5 fermions (3 up, 2 down) with Coulomb, linear and harmonic forces in 3D

In the 3D continuum (ħ = 1), 5 fermions (3 up, 2 down) have H = Σ pᵢ²/2 + Σ (−2/rᵢⱼ + rᵢⱼ + rᵢⱼ²/4), with 10 pairs. Bound the lowest energy E at zero total momentum.

Final and intermediate bounds are rounded outwards (lower ones down, upper ones up), with their coefficients rounded in the safe direction. Gaps come from the printed numbers.

1. Hall and Post's identity. At zero total momentum Σ pᵢ² = Σ (pᵢ − pⱼ)²/5, so H is 2/5 of a sum over pairs of h = −∇² − 5/r + 5r/2 + 5r²/8. Total spin at least 1/2 makes at least 3·5·3/8 + 3/8 = 6 of the 10 pairs triplets on average, and those are odd in r. Odd levels lie higher, so that least number is the worst case.

2. A Coulomb envelope. Positive powers of r are convex in 1/r, so they lie above their tangents, and −∇² − g/r ≥ −g²/(2ℓ + 2)² at angular momentum ℓ.
Touching at r = 0.4, h ≥ −∇² + 2.3 − 5.48/r ≥ 2.3 − 5.48²/4 ≥ −5.208 for even pairs.
Touching at r = 1, h ≥ −∇² + 6.875 − 8.75/r ≥ 6.875 − 8.75²/16 ≥ 2.089 for odd pairs.
So E ≥ 1.6(−5.208) + 2.4·2.089 ≥ −3.32.

3. Local energies. If φu > 0 and Q = r(h − ε)(φu)/φ ≥ 0, then h ≥ ε at that angular momentum, by Barta's inequality. The polynomial u is the series solution of Q = 0, cut off and rounded down.
Even pairs are lowest at ℓ = 0.
ε = −4.69, φ = exp(−3r − 0.19r²): Q = −ru″ − (2 − 6r − 0.76r²)u′ + (1 − 3.17r + 0.22r² + 0.4806r³)u.
Then u = 1 + 0.5r gives Q ≥ 0.33r − 0.985r² + 0.590r³ + 0.240r⁴ ≥ r(r − 0.61)²(0.882 + 0.240r), term by term.
ε = −4.633, φ = exp(−2.8r − 0.31r²): Q = −ru″ − (2 − 5.6r − 1.24r²)u′ + (0.6 − 1.347r − 0.972r² + 0.2406r³)u.
Then u = 1 + 0.3r + 0.0855r² gives Q ≥ 0.0048r² + 0.04587r³ − 0.01093r⁴ + 0.02057r⁵ ≥ 0, as 0.01093² ≤ 4·0.04587·0.02057.
Odd pairs are lowest at ℓ = 1.
ε = 2.81, φ = r·exp(−1.8r − 0.31r²): Q = −ru″ − (4 − 3.6r − 1.24r²)u′ + (2.2 − 2.95r + 0.268r² + 0.2406r³)u.
Then u = 1 + 0.55r gives Q ≥ 0.24r − 0.6725r² + 0.388r³ + 0.1323r⁴ ≥ r(r − 0.651)²(0.5602 + 0.1323r), term by term.
ε = 2.92, φ = r·exp(−2.2r − 0.31r²): Q = −ru″ − (4 − 4.4r − 1.24r²)u′ + (3.8 − 4.66r − 0.228r² + 0.2406r³)u.
Then u = 1 + 0.95r + 0.313r² gives Q ≥ 0.4668r² − 0.6584r³ + 0.1572r⁴ + 0.07530r⁵ ≥ r²(r − 1.15)²(0.3303 + 0.07530r), term by term.
The first polynomials give E ≥ 1.6(−4.69) + 2.4·2.81 = −0.76, and the last E ≥ 1.6(−4.633) + 2.4·2.92 ≥ −0.41.

4. A trial state. Fill the unit oscillator's orbitals, labelled by Cartesian quanta: (0,0,0) (1,0,0) (0,1,0) for spin up; (0,0,0) (1,0,0) for spin down. The pair distribution follows from the form factors ⟨a|e^(ik·r)|b⟩, quoted without e^(−x/2), where x = k²/2. Each mode contributes the Laguerre polynomial Lₙ(y) on the diagonal, and the squared modulus (m!/n!)y^(n−m)[Lₘ^(n−m)(y)]² between m < n quanta, with y half the square of that component of k. The squared form factors between different orbitals average to x/3 for (0,0,0)(1,0,0), (0,0,0)(0,1,0); x²/15 for (1,0,0)(0,1,0).
Averaged over directions, the square of the diagonal form factors' sum is 25 − 10x + 19x²/15.
Exchange removes the sum of all squared moduli, 3 + 8x²/15 (spin up) and 2 + x²/5 (spin down).
Halving the rest, Σ⟨e^(ik·rᵢⱼ)⟩ = (10 − 5x + 4x²/15)e^(−x). By Fourier transformation, xʲe^(−x) adds to ⟨rˢ⟩ the Gaussian's value times (−s/2)(1 − s/2)…(j − 1 − s/2).
In Σ⟨1/rᵢⱼ⟩ the powers of x count as 1, 1/2, 3/4 times √(2/π), which gives (10 − 5/2 + 0.2)·√(2/π) ≥ 6.1437.
In Σ⟨rᵢⱼ⟩ the powers of x count as 1, −1/2, −1/4 times 2√(2/π), which gives (10 + 5/2 − 1/15)·2√(2/π) ≤ 19.841.
In Σ⟨rᵢⱼ²⟩ the powers of x count as 1, −1, 0 times 3, which gives (10 + 5)·3 = 45.
No particle can lose a quantum, so the centre of mass is in its ground state, and the relative motion has the oscillator energy 3 + 6 = 9, half of it kinetic.

5. The upper bound. Stretching that state by t gives ⟨H⟩ ≤ 9/(2t²) − 12.287/t + 19.841t + 45t²/4. At t = 0.47, E ≤ 6.04.

Result: −0.41 ≤ E ≤ 6.04. Relative to the trial state's kinetic energy, (9/2)/0.47² ≈ 20.4, the gaps are 45.9% (Coulomb envelope), 33.3% (first polynomial) and 31.6% (last polynomial). The pair's numerical solution, which guided each ε, would give −0.28 (uncertified).

Second case. 5 fermions (3 up, 2 down) have H = Σ pᵢ²/2 + Σ (1/rᵢⱼ + 2rᵢⱼ + rᵢⱼ²/2), with 10 pairs.

1. Hall and Post's identity. At zero total momentum Σ pᵢ² = Σ (pᵢ − pⱼ)²/5, so H is 2/5 of a sum over pairs of h = −∇² + 5/(2r) + 5r + 5r²/4. Total spin at least 1/2 makes at least 3·5·3/8 + 3/8 = 6 of the 10 pairs triplets on average, and those are odd in r.

2. A Coulomb envelope.
Touching at r = 0.83, h ≥ −∇² + 10.883375 − 2.3739675/r ≥ 10.883375 − 2.3739675²/4 ≥ 9.4744 for even pairs.
Touching at r = 1.1, h ≥ −∇² + 15.5375 − 6.8775/r ≥ 15.5375 − 6.8775²/16 ≥ 12.5812 for odd pairs.
So E ≥ 1.6·9.4744 + 2.4·12.5812 ≥ 45.353.

3. Local energies.
Even pairs are lowest at ℓ = 0.
ε = 10.9, φ = exp(−1.1r − 0.44r²): Q = −ru″ − (2 − 2.2r − 1.76r²)u′ + (4.7 − 9.47r + 3.064r² + 0.4756r³)u.
Then u = 1 + 2.3r gives Q ≥ 0.1 + 6.4r − 14.7r² + 7.52r³ + 1.09r⁴ ≥ r(r − 0.8283)²(9.3256 + 1.09r), term by term.
ε = 11.24, φ = exp(−1.7r − 0.44r²): Q = −ru″ − (2 − 3.4r − 1.76r²)u′ + (5.9 − 11.49r + 2.008r² + 0.4756r³)u.
Then u = 1 + 2.95r + 2.65r² gives Q ≥ 0.045r + 6.959r² − 14.73r³ + 6.724r⁴ + 1.260r⁵ ≥ r²(r − 0.88)²(8.94 + 1.260r), term by term.
ε = 11.38, φ = exp(−2.2r − 0.44r²): Q = −ru″ − (2 − 4.4r − 1.76r²)u′ + (6.9 − 13.58r + 1.128r² + 0.4756r³)u.
Then u = 1 + 3.45r + 4.23r² + 2.23r³ gives Q ≥ 0.025r + 6.636r³ − 12.10r⁴ + 4.527r⁵ + 1.060r⁶ ≥ r³(r − 0.992)²(6.630 + 1.060r), term by term.
Odd pairs are lowest at ℓ = 1.
ε = 13.8, φ = r·exp(−1.3r − 0.44r²): Q = −ru″ − (4 − 2.6r − 1.76r²)u′ + (7.7 − 11.09r + 2.712r² + 0.4756r³)u.
Then u = 1 + 1.92r gives Q ≥ 0.02 + 8.686r − 15.21r² + 5.682r³ + 0.9131r⁴ ≥ r(r − 1.066)²(7.6287 + 0.9131r), term by term.
ε = 14.03, φ = r·exp(−1.9r − 0.44r²): Q = −ru″ − (4 − 3.8r − 1.76r²)u′ + (10.1 − 13.24r + 1.656r² + 0.4756r³)u.
Then u = 1 + 2.52r + 2.17r² gives Q ≥ 0.02 + 0.088r + 11.13r² − 16.45r³ + 4.792r⁴ + 1.032r⁵ ≥ r²(r − 1.23)²(7.330 + 1.032r), term by term.
ε = 14.13, φ = r·exp(−2.2r − 0.44r²): Q = −ru″ − (4 − 4.4r − 1.76r²)u′ + (11.3 − 14.57r + 1.128r² + 0.4756r³)u.
Then u = 1 + 2.825r + 2.978r² + 1.377r³ gives Q ≥ 0.0025r + 0.01155r² + 4.4918r³ − 8.0896r⁴ + 2.9695r⁵ + 0.65490r⁶ ≥ r³(r − 1.02)²(4.305 + 0.65490r), term by term.
The first polynomials give E ≥ 1.6·10.9 + 2.4·13.8 = 50.56, and the last E ≥ 1.6·11.38 + 2.4·14.13 = 52.12.

4. A trial state. Fill the unit oscillator's orbitals, labelled by Cartesian quanta: (0,0,0) (1,0,0) (0,1,0) for spin up; (0,0,0) (1,0,0) for spin down. The squared form factors between different orbitals average to x/3 for (0,0,0)(1,0,0), (0,0,0)(0,1,0); x²/15 for (1,0,0)(0,1,0).
Averaged over directions, the square of the diagonal form factors' sum is 25 − 10x + 19x²/15.
Exchange removes the sum of all squared moduli, 3 + 8x²/15 (spin up) and 2 + x²/5 (spin down).
Halving the rest, Σ⟨e^(ik·rᵢⱼ)⟩ = (10 − 5x + 4x²/15)e^(−x).
In Σ⟨1/rᵢⱼ⟩ the powers of x count as 1, 1/2, 3/4 times √(2/π), which gives (10 − 5/2 + 0.2)·√(2/π) ≤ 6.1438.
In Σ⟨rᵢⱼ⟩ the powers of x count as 1, −1/2, −1/4 times 2√(2/π), which gives (10 + 5/2 − 1/15)·2√(2/π) ≤ 19.841.
In Σ⟨rᵢⱼ²⟩ the powers of x count as 1, −1, 0 times 3, which gives (10 + 5)·3 = 45.
No particle can lose a quantum, so the centre of mass is in its ground state, and the relative motion has the oscillator energy 3 + 6 = 9, half of it kinetic.

5. The upper bound. Stretching that state by t gives ⟨H⟩ ≤ 9/(2t²) + 6.1438/t + 39.682t + 45t²/2. At t = 0.576, E ≤ 54.552.

Result: 52.12 ≤ E ≤ 54.552. Relative to the trial state's kinetic energy, (9/2)/0.576² ≈ 13.6, the gaps are 67.6% (Coulomb envelope), 29.4% (first polynomial) and 17.9% (last polynomial). The pair's numerical solution would give 52.625 (uncertified).